Sum-rule bounds on the π polarizability of NH₂CHCHCHCHCHCHBH₂

C₆H₁₀BN is the planar all-trans zigzag NH₂–CH–CH–CH–CH–CH–CH–BH₂, numbered 1 to 8 in that order. Its chain bonds lie in the yz plane at ±30° to +y, with the even atoms towards +z, and all its angles are 120°. It has N1–C2 = 1.36, C2–C3 = 1.37, C3–C4 = 1.44, C4–C5 = 1.37, C5–C6 = 1.44, C6–C7 = 1.38, C7–B8 = 1.53, N–H = 1.01, C–H = 1.09 and B–H = 1.19 Å. Ĥ is the Coulomb Hamiltonian of 8 π electrons (50 more are frozen) in 8 orbitals: π₁² π₂² π₃² π₄² of Hartree–Fock (RHF) in cc-pVDZ, and the 4 virtual π combinations closest to the STO-3G space. Its rounded integrals define a finite-basis problem, not the continuum one. Energies are in Eh, with totals counted from E(RHF) = −312.120 Eh. The Fock levels are π₁ −0.525 (54% on N1), π₂ −0.445 (30% on C5), π₃ −0.359 (25% on C7), π₄ −0.254 (23% on C5), π₅ 0.146 (25% on B8), π₆ 0.263 (31% on B8), π₇ 0.365 and π₈ 0.432 (23% on C6). Percentages are uncertified weights of orbitals on atoms and, below, of vectors in excitations i → a of the RHF determinant (only the largest are listed).

ψ is the lowest of 1764 ¹A′ states (in Cs). An excited state n, at ω above it, has strength s = |⟨n|Y|ψ⟩|², where Y sums the electrons' coordinates. Bound α_yy = 2Σs/ω, and likewise α_zz, in atomic units, from the sums m_k = Σsωᵏ, which are expectation values in ψ, and a sharp floor under ω. Bounds are rounded outwards. Widths are taken from the printed bounds; other table entries, intermediate steps and diagnostics use unrounded values.

Y takes ψ into 1763 excited ¹A′ states, as 80% π₄ → π₅ and 5.1% π₃ → π₆. The lowest (82% π₄ → π₅) has ω ≥ Δ = 0.241. Both ψ and Δ come from an untimed diagonalization, and are then verified. The sums are m₀ = 12.8591, m₁ = 3.37169, m₂ = 0.949160 and m₃ = 0.306912. Putting every ω at Δ gives Unsöld's α_yy ≤ 2m₀/Δ = 25.718/0.241 ≈ 107. The mean is a₁ = m₁/m₀ = 0.26220, so by convexity α_yy ≥ 25.718/0.26220 ≈ 98.0. With the variance b₁² = m₂/m₀ − a₁² ≈ 0.005062, the worst case is a 2×2 matrix with elements a₁, b₁ and a* that has one level at Δ. That needs a* = 0.241 + 0.005062/(0.26220 − 0.241) ≈ 0.4798, so α_yy ≤ 25.718/(0.26220 − 0.005062/0.4798) ≈ 102.2. From m₃ the true element is a₂ ≈ 0.6294, and 25.718/(0.26220 − 0.005062/0.6294) ≈ 101.18 is a lower bound again. In general the sums through m_2k fix k Lanczos steps, and α_yy = 2m₀/(a₁ − b₁²/(a₂ − b₂²/…)). As the derivatives of 1/ω alternate in sign, this is too low when cut off after a_k (Gauss), and too high when closed by the a* that puts a pole at Δ (Radau):
k | a_k | b_k | a* | α_yy ≥ | ≤ | width/middle
1 | 0.2622 | 0.07115 | 0.4798 | 98.0 | 102.2 | 4.2%
2 | 0.6294 | 0.2759 | 0.7496 | 101.18 | 101.81 | 0.62%
3 | 0.9644 | 0.3456 | 0.7970 | 101.65 | 101.76 | 0.11%
4 | 1.160 | 0.4144 | 0.7142 | 101.714 | 101.735 | 0.021%

The 4 steps take 17 ms. At k = 2, Gauss puts the rounded strengths 12.42 at 0.249 and 0.43 at 0.643, and Radau 11.53 at 0.241, 1.27 at 0.426 and 0.05 at 0.975. The uncertified spectrum's main lines are 11.2 at 0.241 (82% π₄ → π₅), 0.468 at 0.265 (22% π₃ → π₅) and 0.349 at 0.452 (36% π₄² → π₅²). Radau's pole at Δ gives 94% of its bound, and the real level 91% of α_yy. The upper side has 13% of the unrounded slack. The oscillator strengths sum to 2m₁ = 6.74, against 8 active electrons.

Z takes ψ into 1763 excited ¹A′ states, as 26% π₂ → π₈, 17% π₃ → π₇ and 10% π₁ → π₇. The lowest (82% π₄ → π₅) has ω ≥ Δ = 0.241. Here m₀ = 2.005, so α_zz ≤ 4.011/0.241 ≈ 16.7, and then:
k | a_k | b_k | a* | α_zz ≥ | ≤ | width/middle
1 | 0.5462 | 0.1252 | 0.2923 | 7.34 | 8.15 | 10%
2 | 0.5876 | 0.2668 | 0.4821 | 7.71 | 7.86 | 1.9%
3 | 0.9314 | 0.4126 | 0.6199 | 7.779 | 7.811 | 0.41%
4 | 1.020 | 0.4421 | 0.7290 | 7.7950 | 7.8029 | 0.10%

By each table's last row, the difference α_yy − α_zz lies in [93.9111, 93.9400], and its sign is settled at k = 1. At a frequency ν < 0.241, 2/ω becomes 1/(ω − ν) + 1/(ω + ν). At k = 4, the ν² coefficient of α_yy lies in [1669.6, 1673.7], and α_yy(ν) in:
ν | k = 1 | k = 2 | k = 4
0.072 | [106.0, 111.9] | [110.3, 111.4] | [111.197, 111.246]
0.14 | [137, 153] | [147.4, 151.3] | [150.59, 150.91]
0.22 | [331, 594] | [457, 583] | [551, 577]

Changing C5–C6 from 1.44 Å, with new orbitals:
C5–C6 | Δ | m₀ | a₁ | b₁ | α_yy at k = 1 | at k = 4
1.30 Å | 0.223 | 14.53 | 0.2418 | 0.0710 | [120.1, 125.6] | [124.969, 124.998]
1.60 Å | 0.258 | 11.35 | 0.2852 | 0.0714 | [79.5, 82.9] | [82.330, 82.351]
1.70 Å | 0.268 | 10.63 | 0.2978 | 0.0706 | [71.4, 74.3] | [73.740, 73.758]

So α_yy falls at each step from 1.30 Å to 1.70 Å.